Ground state of 3 logarithmic charges on the interval (−1, 2) beside 3 fixed charges

3 classical unit charges move on the interval (−1, 2), with the pair energy −ln|x − x′|. Each also has the energy U(x) = −5 ln|x + 1| − 2 ln|x| − ln|x − 2|, from a charge 5 fixed at −1, a charge 2 fixed at 0 and a charge 1 fixed at 2. Find the lowest energy E₀, and how many charges lie on each side of 0.

Bounds, including the cost of any other n, are rounded outwards (lower ones down, upper ones up). Gaps come from the printed bounds.

With the order fixed, and the number n of charges left of 0, every term is convex, so the energy lies above its tangent plane and a stationary point is that sector's minimum. Following Stieltjes, let y = Π(x − x_i). The force on x_i from the other mobile charges is y″/(2y′), and must equal U′ = −5/(x + 1) − 2/x − 1/(x − 2). So (x³ − x² − 2x)y″ + (16x² − 22x − 8)y′ vanishes at all 3 zeros of y, and is a multiple of y. The leading power fixes the factor as 54x + λ, with λ still free.

Moving 54xy to the left leaves a tridiagonal eigenvalue problem for λ:
1 ↦ −54x
x ↦ −38x² − 22x − 8
x² ↦ −20x³ − 46x² − 20x
x³ ↦ −72x³ − 36x²
The leading minors of λ minus this matrix, by the three-term recursion, are
λ
λ² + 22λ − 432
λ³ + 68λ² − 180λ − 19872
λ⁴ + 140λ³ + 3996λ² − 48672λ − 1119744

The last has 4 real roots. Each gives a y with a different n, as isolating its zeros in interval arithmetic shows, so every sector is covered. Σx and E use the unrounded zeros.
λ | Σx | zeros | n | E, at least
−92.558 | −1.028 | −0.549, −0.33, −0.149 | 3 | 15.6124
−50.524 | 1.074 | −0.46, −0.212, 1.746 | 2 | 2.3698
−14.01 | 2.9 | −0.332, 1.407, 1.825 | 1 | −6.2790
17.091 | 4.455 | 1.052, 1.541, 1.861 | 0 | −10.849029
Each sector attains its E, so −10.849029 ≤ E₀ ≤ −10.849028, with n = 0. Any other n costs at least 4.5 more. For n = 0, y ≈ x³ − 4.455x² + 6.449x − 3.018.

Cluster bounds, for comparison. Averaging over all subsets of m charges, E is 6/(m(m − 1)) times the mean energy of a subset in the weaker field tU, with t = (m − 1)/2. The same equation gives a subset's minimum. The last column is the gap per pair, relative to the unit coupling.
m | t | best positions | minimum | factor | lower bound | gap
2 | 1/2 | 1.142, 1.827 | −3.90570 | 3 | −11.718 | 29%